Handy–Bessis bounds for the potential −2/r + 0.5r⁴ (two dimensions, ℓ = 0)

A particle in two dimensions has H = ½p² + V(r), with V = −2/r + 0.5r⁴ and ħ = m = 1. Its angular momentum is ℓ = 0. Bound the lowest level of this sector, E₀.

Bounds, including derived ones, are rounded outwards (lower ones down, upper ones up). Widths and widening factors come from the printed numbers.

The reduced radial function u obeys −0.5u″ + Uu = Eu, with U = −0.125r⁻² − 2r⁻¹ + 0.5r⁴, and vanishes at the origin like √r. The lowest state has no node, so μₜ = ∫rᵗ Gu dr, with G = √r, are the moments of a positive measure. For a test function Gh, (H − E)Gh = GR with
  R = −0.5h″ − 0.5r⁻¹h′ + (0.5r⁴ − 2r⁻¹ − E)h.
At E = E₀, ∫GRu dr = 0. Taking h = rᵗ gives
  0.5μₜ₊₄ − Eμₜ − 2μₜ₋₁ − 0.5t²μₜ₋₂ = 0
With μ₀ = 1, in terms of E, μ₁, μ₋₁, μ₂ and μ₃,
  μ₄ = 2E + 4μ₋₁
  μ₅ = 4 + 2Eμ₁ + μ₋₁
  μ₆ = 4 + 4μ₁ + 2Eμ₂
  μ₇ = 9μ₁ + 4μ₂ + 2Eμ₃

Their Hankel matrix must be positive, also when weighted by r⁻¹. For instance,
  μ₂μ₄ − μ₃² = 2Eμ₂ + 4μ₂μ₋₁ − μ₃² ≥ 0
  μ₃μ₅ − μ₄² = −4E² + 4μ₃ − 16Eμ₋₁ + 2Eμ₁μ₃ + μ₃μ₋₁ − 16μ₋₁² ≥ 0
Where that fails, some h has R > 0, which the integral above forbids at E₀. At E = −11,
  h = r⁴ − 3r³ + 3.5r² − 1.84r + 0.455
  h′ = 4r³ − 9r² + 7r − 1.84
  h″ = 12r² − 18r + 7
  R = 0.5r⁸ − 1.5r⁷ + 1.75r⁶ − 0.92r⁵ + 11.2275r⁴ − 35r³ + 36.5r² − 13.74r + 1.685 + 0.01r⁻¹
R is positive for r > 0, with minimum 0.025 at r ≈ 0.309. As h > 0 too, the local energy E + R/h exceeds E, and E₀ > −11 (Barta).
At E = −7,
  h = r⁶ + 200r⁵ − 1000r⁴ + 2000r³ − 2070r² + 1210r − 315
  h′ = 6r⁵ + 1000r⁴ − 4000r³ + 6000r² − 4140r + 1210
  h″ = 30r⁴ + 4000r³ − 12000r² + 12000r − 4140
  R = 0.5r¹⁰ + 100r⁹ − 500r⁸ + 1000r⁷ − 1028r⁶ + 2003r⁵ − 7575.5r⁴ + 13500r³ − 10490r² + 3610r − 485 + 25r⁻¹
R is positive for r > 0, with minimum 8.6 at r ≈ 0.581. Here h changes sign at r ≈ 0.723. Kept only where h < 0, so that hR < 0, the test function is a trial state of energy below E, so E₀ < −7.
The table has the best bounds found as more moments are used, each with an exactly checked h. Diagonalization guides the search for E. The interval's width is relative to the first excitation energy in this sector, E₁ − E₀ ≈ 8.66.

moments up to | matrix size | E₀ | width | seconds
r⁴ | 3 | none | — | 0.01
r⁶ | 4 | ≥ −24.1 | — | 0.03
r⁸ | 5 | [−10.4, −4.6] | 0.67 | 0.03
r¹⁰ | 6 | [−8.27, −7.3] | 0.11 | 0.03
r¹² | 7 | [−8.012, −7.91] | 0.012 | 0.04
r¹⁴ | 8 | [−7.9878, −7.979] | 0.0010 | 0.05
r¹⁶ | 9 | [−7.98604, −7.98549] | 6.4×10⁻⁵ | 0.06
r²⁰ | 11 | [−7.9859199, −7.9859170] | 3.3×10⁻⁷ | 0.1
r²⁴ | 13 | [−7.98591921, −7.98591919] | 2.3×10⁻⁹ | 0.1

With moments up to r¹²: leaving out the matrix weighted by r⁻¹ widens the interval to [−8.012, 0.7], by a factor of 85. Any positive factor may multiply both the measure and the test function, which changes the recursion. With moments up to r¹², and factors scaled to the diagonalized state's size:

factor | E₀ | width
exp(−2r) | [−7.985964, −7.98574] | 2.6×10⁻⁵
exp(−4r) | [−7.985929, −7.985885] | 5.1×10⁻⁶
exp(−10r) | [−8.015, −7.966] | 0.0057
exp(−2r²) | [−8.001, −7.947] | 0.0062
exp(−6r²) | ≤ −7.92 | —
exp(−14r²) | ≤ −7.49 | —

With the factor exp(−4r),
  R = −0.5h″ + (4 − 0.5r⁻¹)h′ + (0.5r⁴ − 8 − E)h
  0.5μₜ₊₄ − [8 + E]μₜ + 4tμₜ₋₁ − 0.5t²μₜ₋₂ = 0
At E = −8.006,
  h = r² − 3r + 1000
  h′ = 2r − 3
  h″ = 2
  R = 0.5r⁶ − 1.5r⁵ + 500r⁴ + 0.006r² + 7.982r − 8 + 1.5r⁻¹
R is positive for r > 0, with minimum 1.7 at r ≈ 0.223. Also h > 0, so E₀ > −8.006.
At E = −7.983,
  h = r⁴ + 0.2r² − 0.01r − 19
  h′ = 4r³ + 0.4r − 0.01
  h″ = 12r² + 0.4
  R = 0.5r⁸ + 0.1r⁶ − 0.005r⁵ − 9.517r⁴ + 16r³ − 8.0034r² + 1.60017r − 0.117 + 0.005r⁻¹
R is positive for r > 0, with minimum 0.014 at r ≈ 0.287. Here h changes sign at r ≈ 2.06, so E₀ < −7.983.

moments up to | E₀ with this factor | width | seconds
r⁴ | none | — | 0.1
r⁶ | [−8.000, −7.80] | 0.023 | 0.03
r⁸ | [−7.993, −7.9847] | 9.6×10⁻⁴ | 0.04
r¹⁰ | [−7.98614, −7.98562] | 6.0×10⁻⁵ | 0.05
r¹² | [−7.985929, −7.985885] | 5.1×10⁻⁶ | 0.06
r¹⁴ | [−7.9859236, −7.9859186] | 5.8×10⁻⁷ | 0.07
r¹⁶ | [−7.98591929, −7.9859186] | 8.0×10⁻⁸ | 0.08

Together, these bounds put E₀ in [−7.98591921, −7.98591919]. E₀ is concave in the coefficient of r⁴ in V, with slope ⟨r⁴⟩. The same method gives E₀ ≥ −7.9914306 at 0.3 and E₀ ≥ −7.9805397 at 0.7. The chords to E₀ ≤ −7.98591919 at 0.5 put ⟨r⁴⟩ in [0.02689, 0.02756], and diagonalization gives 0.02721.

Perturbation theory about the Coulomb potential −2/r, whose lowest state is √r exp(−4r), multiplies that state by 1 + h₁ + h₂ + …, with
  h₁ = (−225r² − 400r³ − 600r⁴ − 768r⁵)/30720
  h₂ = (21421125r² + 38082000r³ + 57933000r⁴ + 75075840r⁵ + 84377600r⁶ + 83558400r⁷ + 66201600r⁸ + 42598400r⁹ + 18874368r¹⁰)/60397977600
Its partial sums, of the terms as rounded, compare with the best bounds on E₀ as follows.

order | energy term | sum | (sum − nearer bound)/(E₁ − E₀)
0 and 1 | −8177/1024 ≈ −7.985352 | −7.985352 | 6.5×10⁻⁵
2 | ≈ −0.000709 | −7.986061 | −1.6×10⁻⁵
3 | ≈ 0.000248 | −7.985813 | 1.2×10⁻⁵
4 | ≈ −0.000298 | −7.986111 | −2.2×10⁻⁵
5 | ≈ 0.000928 | −7.985183 | 8.5×10⁻⁵
6 | ≈ −0.006262 | −7.991445 | −6.4×10⁻⁴

Let E* be the lowest level for ℓ = 1. With test functions r^(3/2) exp(−4r) h,
  R = −0.5h″ + (4 − 1.5r⁻¹)h′ + (0.5r⁴ − 8 + 4r⁻¹ − E)h
  0.5μₜ₊₄ − [8 + E]μₜ + 4(t + 1)μₜ₋₁ − 0.5t(t + 2)μₜ₋₂ = 0
  μ₄ = 16 + 2E − 8μ₋₁
  μ₅ = −16 + 16μ₁ + 2Eμ₁ + 3μ₋₁
  μ₆ = 8 − 24μ₁ + 16μ₂ + 2Eμ₂
At E = −0.2,
  h = r⁴ + 30r³ + 30r² + 25r + 10
  h′ = 4r³ + 90r² + 60r + 25
  h″ = 12r² + 180r + 60
  R = 0.5r⁸ + 15r⁷ + 15r⁶ + 12.5r⁵ − 2.8r⁴ − 214r³ + 234r² − 60r + 2 + 2.5r⁻¹
R is positive for r > 0, with minimum 4.5 at r ≈ 0.969. Also h > 0, so E* > −0.2.
At E = 0.4,
  h = r⁴ − 2.4r³ + 0.8r² − 0.9r − 0.1
  h′ = 4r³ − 7.2r² + 1.6r − 0.9
  h″ = 12r² − 14.4r + 1.6
  R = 0.5r⁸ − 1.2r⁷ + 0.4r⁶ − 0.45r⁵ − 8.45r⁴ + 40.16r³ − 57.12r² + 35.16r − 9.56 + 0.95r⁻¹
R is positive for r > 0, with minimum 0.027 at r ≈ 0.289. Here h changes sign at r ≈ 2.23, so E* < 0.4.
Moments up to r¹⁶ put E* in [0.12938, 0.12997], and E* − E₀ in [8.115299, 8.115890].